Which solvable potential comes closest to the soft-core Coulomb potential?

In the continuum in three dimensions, H = −½∇² + V(r) in atomic units, with V(r) = −1/√(r² + 100). With n radial nodes, bound the levels (n = 0, ℓ = 0), (n = 0, ℓ = 1), (n = 1, ℓ = 0) and (n = 0, ℓ = 2) by pointwise comparison with solvable potentials. Errors, in brackets, are relative to the binding energy.

Bounds are rounded outwards (lower ones down, upper ones up). Errors and the gap come from the printed numbers.

Let U be V plus the centrifugal term. If U − W ≥ c everywhere, min–max puts each level above c plus W's level, and U − W ≤ c puts it below. Each c is proved in interval arithmetic, for rounded parameters. Only some of the forms tried are listed. On each side the last is the best, leaving aside any that barely improves on a simpler one. Errors are measured from the middle of the node count's interval.

For n = 0, ℓ = 0, U = −1/√(r² + 100), and a validated node count gives −0.063739 < E < −0.063738.
- The Coulomb form, W = ½[s(s − 1)/r² − b/r], has the level ½[−b²/(2n + 2s)²]. With s = 1 and b = 0.314: W = −0.157/r and U − W ≥ −0.0597, tightest at r ≈ 6.4. Adding ½[−(0.314/2)²] ≈ −0.01232 gives E ≥ −0.0721 (13%).
- The Pöschl–Teller form, W = ½[α²s(s − 1)/sinh²(αr) − α²b(b + 1) sech²(αr)], has the level ½[−α²(b − s − 2n)²] if b > s + 2n. With α = 0.086, s = 0.99 and b = 3.5: W = −0.0000366102/sinh²(0.086r) − 0.0582435 sech²(0.086r) and U − W ≥ −0.040728, tightest at r ≈ 3.3 and 11. Adding ½[−(0.086·2.51)²] ≈ −0.023298 gives E ≥ −0.06403 (0.46%).
- From below, the search found no gain from moving s away from 1 in the Coulomb form.
- The oscillator form, W = ½[s(s − 1)/r² + b²r²], has the level ½[b(4n + 2s + 1)]. With s = 1 and b = 0.0213: W = 0.000226845r² and U − W ≤ −0.09257, tightest at r ≈ 8.3. Adding ½[0.0213·3] ≈ 0.03195 gives E ≤ −0.0606 (4.9%).
- Pöschl–Teller, with α = 0.057, s = 1 and b = 7.19: W = −0.09566046945 sech²(0.057r) and U − W ≤ 0.00015, tightest at r ≈ 8.0 and ∞. Adding ½[−(0.057·6.19)²] ≈ −0.06224 gives E ≤ −0.0620 (2.7%).
- From above, the search found no gain from moving s away from 1 in the oscillator form.
The gap is 3.2%. This is how far the two best curves lie from U:
r | 2.1 | 4.5 | 7.9 | 12 | 18
probability inside r | 2% | 15% | 50% | 84% | 98%
Pöschl–Teller, below | 0.00036 | 0.00009 | 0.00022 | 0.00002 | 0.00182
Pöschl–Teller, above | 0.00371 | 0.00171 | 0.00001 | 0.00227 | 0.01011

For n = 0, ℓ = 1, U = −1/√(r² + 100) + 1/r², and a validated node count gives −0.046200 < E < −0.046199.
- Coulomb, with s = 2 and b = 0.759: W = 1/r² − 0.3795/r and U − W ≥ −0.03283, tightest at r ≈ 11. Adding ½[−(0.759/4)²] ≈ −0.01800 gives E ≥ −0.0509 (10%).
- Pöschl–Teller, with α = 0.072, s = 1.92 and b = 4.3: W = 0.0045785088/sinh²(0.072r) − 0.05907168 sech²(0.072r) and U − W ≥ −0.031847, tightest at r ≈ 6.7 and 16. Adding ½[−(0.072·2.38)²] ≈ −0.014682 gives E ≥ −0.04653 (0.72%).
- Pöschl–Teller, with α = 0.048, s = 2 and b = 8.2: W = 0.002304/sinh²(0.048r) − 0.08690688 sech²(0.048r) and U − W ≤ 0.00014, tightest at r ≈ 12 and ∞. Adding ½[−(0.048·6.2)²] ≈ −0.04428 gives E ≤ −0.0441 (4.5%).
- Kratzer, with s = 3.57 and b = 2.14: W = 4.58745/r² − 1.07/r and U − W ≤ 0.00042, tightest at r ≈ 10 and 74. Adding ½[−(2.14/7.14)²] ≈ −0.044916 gives E ≤ −0.0444 (3.9%).
- The trigonometric Rosen–Morse form, W = ½[s(s − 1)α²/sin²(αr) − bα cot(αr)], has the level ½[−b²/(2n + 2s)² + α²(n + s)²] inside a wall at π/α. With α = 0.057, s = 2.78 and b = 1.16: W = 0.0080386758/sin²(0.057r) − 0.03306 cot(0.057r) and U − W ≤ −0.036353, tightest at r ≈ 6.8 and 16. Adding ½[0.15846² − (1.16/5.56)²] ≈ −0.009209 gives E ≤ −0.04556 (1.4%).

For n = 1, ℓ = 0, U = −1/√(r² + 100), and a validated node count gives −0.037155 < E < −0.037154.
- Coulomb, with s = 1 and b = 0.76: W = −0.38/r and U − W ≥ −0.03278, tightest at r ≈ 11. Adding ½[−(0.76/4)²] ≈ −0.01805 gives E ≥ −0.0509 (37%).
- Pöschl–Teller, with α = 0.07, s = 0.97 and b = 4.75: W = −0.000071295/sinh²(0.07r) − 0.066915625 sech²(0.07r) and U − W ≥ −0.030239, tightest at r ≈ 3.3 and 20. Adding ½[−(0.07·1.78)²] ≈ −0.007763 gives E ≥ −0.03801 (2.3%).
- Kratzer, with s = 3.19 and b = 2.12: W = 3.49305/r² − 1.06/r and U − W ≤ 0.00038, tightest at r ≈ 9.6 and 89. Adding ½[−(2.12/8.38)²] ≈ −0.03200 gives E ≤ −0.0316 (15%).
- Pöschl–Teller, with α = 0.04, s = 1 and b = 9.38: W = −0.07789152 sech²(0.04r) and U − W ≤ 0.00004, tightest at r ≈ 16 and ∞. Adding ½[−(0.04·6.38)²] ≈ −0.03256 gives E ≤ −0.0325 (13%).
- Trigonometric Rosen–Morse, with α = 0.06, s = 1.85 and b = 0.857: W = 0.0028305/sin²(0.06r) − 0.02571 cot(0.06r) and U − W ≤ −0.0378, tightest at r ≈ 4.1 and 22. Adding ½[0.171² − (0.857/5.7)²] ≈ 0.00332 gives E ≤ −0.0344 (7.4%).

For n = 0, ℓ = 2, U = −1/√(r² + 100) + 3/r², and a validated node count gives −0.033159 < E < −0.033158.
- Coulomb, with s = 3 and b = 1.17: W = 3/r² − 0.585/r and U − W ≥ −0.01648, tightest at r ≈ 15. Adding ½[−(1.17/6)²] ≈ −0.01901 gives E ≥ −0.0355 (7.1%).
- Pöschl–Teller, with α = 0.059, s = 2.75 and b = 5: W = 0.00837615625/sinh²(0.059r) − 0.052215 sech²(0.059r) and U − W ≥ −0.024624, tightest at r ≈ 10 and 21. Adding ½[−(0.059·2.25)²] ≈ −0.008811 gives E ≥ −0.03344 (0.85%).
- Pöschl–Teller, with α = 0.039, s = 3 and b = 9.4: W = 0.004563/sinh²(0.039r) − 0.07434648 sech²(0.039r) and U − W ≤ 0.00001, tightest at r ≈ 17 and ∞. Adding ½[−(0.039·6.4)²] ≈ −0.03115 gives E ≤ −0.0311 (6.2%).
- Kratzer, with s = 4.29 and b = 2.24: W = 7.05705/r² − 1.12/r and U − W ≤ 0.001217, tightest at r ≈ 36. Adding ½[−(2.24/8.58)²] ≈ −0.034079 gives E ≤ −0.03286 (0.90%).
- Trigonometric Rosen–Morse, with α = 0.023, s = 4.03 and b = 1.9: W = 0.00322978305/sin²(0.023r) − 0.02185 cot(0.023r) and U − W ≤ −0.009498, tightest at r ≈ 11 and 22. Adding ½[0.09269² − (1.9/8.06)²] ≈ −0.023489 gives E ≤ −0.03298 (0.54%).

By these comparisons, the step from (n = 0, ℓ = 1) up to (n = 1, ℓ = 0) is between 0.0075 and 0.0122, which proves their order.